Weighted clusters for the spin-1/2 XY model on the doubled simple cubic lattice, J = (1, 1), Δ = 0

Spins 1/2 sit on the infinite doubled simple cubic lattice (two copies, or layers, joined site by site). Its 3D cell has two sites (A1, A2), and A1(1,0,0) is A1 shifted by (1,0,0) cells. Each cell's seven bonds form two symmetry classes:
class 1, J₁ = 1: A1–A1(1,0,0), A1–A1(0,1,0), A1–A1(0,0,1), A2–A2(1,0,0), A2–A2(0,1,0), A2–A2(0,0,1) (in a layer, making separate nets)
class 2, J₂ = 1: A1–A2 (rungs, making dimers)
H = Σ J (SˣᵢSˣⱼ + SʸᵢSʸⱼ + Δ SᶻᵢSᶻⱼ) counts each bond once, with Δ = 0 and ħ = 1. Bound the ground-state energy per site, e.

Bounds are rounded outwards (lower ones down, upper ones up). Gaps and percentages come from the printed numbers.

Let t₁, t₂ be the means of ⟨SˣSˣ + SʸSʸ⟩ over each class and z₁, z₂ those of ⟨SᶻSᶻ⟩ over each class. Then e = 3t₁ + 0.5 t₂. One bond splits by its total Sᶻ, with levels −0.5, 0.5, 0. Term by term, e ≥ −(7/2) × 0.5 = −1.7500.

Any state bounds e from above. These repeat a unit along the given cell vectors, perhaps with commuting or disjoint gates on top, so that interval arithmetic can evaluate them on the infinite lattice.
optimized unit | repeated by | e ≤
four unentangled spins | (1,1,0) (1,0,1) (0,1,1) | −0.875 + 10⁻⁶
four spins with 14 commuting gates exp(−iθSᶻSᶻ), one a bond, in local axes | (1,1,0) (1,0,1) (0,1,1) | −0.9106
one 16-site cluster | (2,0,0) (0,2,0) (0,0,2) | −0.8967
one 16-site cluster joined by four 4-site gates | (2,0,0) (0,2,0) (0,0,2) | −0.9071

For Anderson's cluster bound, spread one cell's total couplings, 6 for t₁, 1 for t₂, 0 for z₁ and 0 for z₂, over the matching terms in a cluster, to make an operator W. Averaged over its symmetry copies, ⟨W⟩ = 2e in the ground state, so e ≥ λ/2 for its lowest eigenvalue λ. The weights can be tuned, and other terms added with weights that cancel over equivalent places, since neither changes that average. These are six of 40 clusters tried with tuned weights, each the best trade-off of bound and simplicity in its size range, except V, picked as a weaker contrast:
I, a class-1 square with one of its 20 neighbours: A1, A1(1,0,0), A1(1,1,0), A1(0,1,0), A2(0,1,0)
II, A1 with six of its seven neighbours: A1, A1(−1,0,0), A2, A1(0,1,0), A1(0,−1,0), A1(0,0,1), A1(0,0,−1)
III, A1 with its seven neighbours and one further site: A1, A1(−1,0,0), A1(1,0,0), A2, A1(0,1,0), A1(0,−1,0), A1(0,0,1), A1(0,0,−1), A2(1,0,0)
IV, a class-1 bond with ten of its twelve neighbours: A1, A1(1,0,0), A2, A2(1,0,0), A1(0,1,0), A1(0,−1,0), A1(0,0,1), A1(0,0,−1), A1(1,1,0), A1(1,−1,0), A1(1,0,1), A1(1,0,−1)
V, a square with four of its 20 neighbours and four further sites: A1, A2, A2(1,0,0), A1(1,0,0), A1(−1,0,0), A2(−1,0,0), A1(2,0,0), A2(2,0,0), A1(−2,0,0), A2(−2,0,0), A1(3,0,0), A2(3,0,0)
VI, a class-1 bond with its twelve neighbours: A1, A1(1,0,0), A2, A2(1,0,0), A1(−1,0,0), A1(2,0,0), A1(0,1,0), A1(0,−1,0), A1(0,0,1), A1(0,0,−1), A1(1,1,0), A1(1,−1,0), A1(1,0,1), A1(1,0,−1)

The table has certified lower bounds on e, with the number of free weights in brackets. The gap is from a row's best bound to the best trial state's energy, relative to that energy's magnitude, 0.9106.
cluster | sites | bonds by class | equal weights | tuned weights | added pair terms | added four-site terms | gap | seconds
I | 5 | 4+1 | −1.1318 | −1.1245 (2) | −1.1230 (4) | −1.1230 (6) | 23% | 0.1
II | 7 | 5+1 | −1.0108 | −1.0108 (2) | −1.0108 (6) | −1.0108 (37) | 11% | 0.3
III | 9 | 7+2 | −1.0245 | −0.9878 (8) | −0.9793 (20) | −0.9793 (147) | 7.5% | 2
IV | 12 | 14+2 | −1.0344 | −0.9710 (6) | −0.9702 (10) | −0.9700 (91) | 6.5% | 6
V | 12 | 10+6 | −1.1051 | −1.0649 (8) | −1.0647 (20) | not run | 17% | 2
VI | 14 | 16+2 | −1.0119 | −0.9557 (8) | −0.9550 (20) | not run | 4.9% | 8
On VI, tuned weights close 55% of the gap from −1.0119 and added pair terms 0.69%. The 9 sites of III beat the 12 of V by 0.0854.

Number the sites of VI from 1 to 14. Each row's terms share its weight evenly.
for | terms | equal weight | mean in a ground state of that W | tuned weight
t₁ | 1–2 | 0.375 | −0.251 | 4.3
t₁ | 1–5, 2–6 | 0.75 | −0.292 | 0.3
t₁ | 1–7, 1–8, 1–9, 1–10, 2–11, 2–12, 2–13, 2–14 | 3 | −0.247 | 1.9
t₁ | 3–4 | 0.375 | −0.344 | −0.2
t₁ | 7–11, 8–12, 9–13, 10–14 | 1.5 | −0.375 | −0.3
t₂ | 1–3, 2–4 | 1 | −0.276 | 1
z₁ | 1–2 | 0 | −0.020 | −3.6
z₁ | 1–5, 2–6 | 0 | −0.046 | 0.7
z₁ | 1–7, 1–8, 1–9, 1–10, 2–11, 2–12, 2–13, 2–14 | 0 | −0.031 | 2.4
z₁ | 3–4 | 0 | −0.100 | 0.2
z₁ | 7–11, 8–12, 9–13, 10–14 | 0 | −0.128 | 0.3
z₂ | 1–3, 2–4 | 0 | −0.045 | 0
Equal weights let t₁ be −0.375 on 7–11 but −0.247 on the equivalent 1–7. Tuning gives these two terms the weights −0.075 and 0.24, and both means become −0.273 in a mixture of the tuned W's lowest states. For total Sᶻ = 0, 1, 2, 3, 4, W's lowest levels are −1.9119, −1.9113, −1.9087, −1.9007, −1.9105, and no other sector goes below the least of them. With these rounded weights, interval Cholesky factorization proves W ≥ −1.9120, so e ≥ −0.9560. The table's −0.9557 comes from a separate certificate, with the weights tuned to seven decimals.

That optimum still tells apart operators that the lattice makes equivalent. Added terms equalize the set below, the best of up to four tried, using two of the twelve further free weights.
added terms | mean beforehand | weight
SˣSˣ + SʸSʸ on 1–4, 2–3 | 0.257 | −0.09
SˣSˣ + SʸSʸ on 3–5, 4–6 | 0.269 | 0.0151
SˣSˣ + SʸSʸ on 3–7, 3–8, 3–9, 3–10, 4–11, 4–12, 4–13, 4–14 | 0.273 | 0.0749
The twelve earlier weights are now 4.1205, 0.3515, 2.1283, −0.2375, −0.3628, 1, −3.4792, 0.7257, 2.0924, 0.2617, 0.3994, 0. With this rounding, W ≥ −1.9105, so e ≥ −0.9553, a gain of 0.0007. The table's −0.9550 comes from a separate certificate, with all 20 free weights tuned to seven decimals.

The best lower bound is the table's entry for VI with added pair terms, whose certificate isn't printed. So −0.9550 ≤ e ≤ −0.9106, which is 0.0356 to 0.0800 below the unentangled state's −0.875. Quantum Monte Carlo on 1024 sites at temperature 1/40 gives an uncertified −0.9150 ± 0.0002, 90% of the way from the lower bound to the upper.
uncertified mean | optimum of cluster VI | best trial state | difference × coefficient in e
t₁ | −0.2728 | −0.2602 | 0.0378
t₂ | −0.2728 | −0.2602 | 0.0063
z₁ | −0.0280 | −0.0199 | 0.0000
z₂ | −0.0276 | −0.0199 | 0.0000
The last column adds up to 0.0441, which differs from cluster VI's gap of 0.0444 owing to rounding.

Retuning cluster IV, without added terms, at other values of Δ gives these bounds, beside its uncertified means:
Δ | e ≥ | t₁ | t₂ | z₁ | z₂
−0.6 | −0.9092 | −0.28 | −0.27 | −0.03 | −0.02
−0.4 | −0.9281 | −0.28 | −0.27 | −0.03 | −0.02
−0.2 | −0.9487 | −0.28 | −0.27 | −0.03 | −0.02
0.2 | −0.9958 | −0.28 | −0.27 | −0.04 | −0.03
0.4 | −1.0244 | −0.28 | −0.27 | −0.05 | −0.04
0.8 | −1.1038 | −0.26 | −0.24 | −0.08 | −0.07
Used as a trial state at another Δ, the original ground state has energy e + (3z₁ + 0.5 z₂)(Δ), which can't be below that row's bound. Since e ≤ −0.9106, Δ = 0.8 gives 3z₁ + 0.5 z₂ ≥ (−1.1038 + 0.9106)/0.8 ≥ −0.242 and Δ = −0.6 gives 3z₁ + 0.5 z₂ ≤ (−0.9092 + 0.9106)/(−0.6) ≤ −0.002.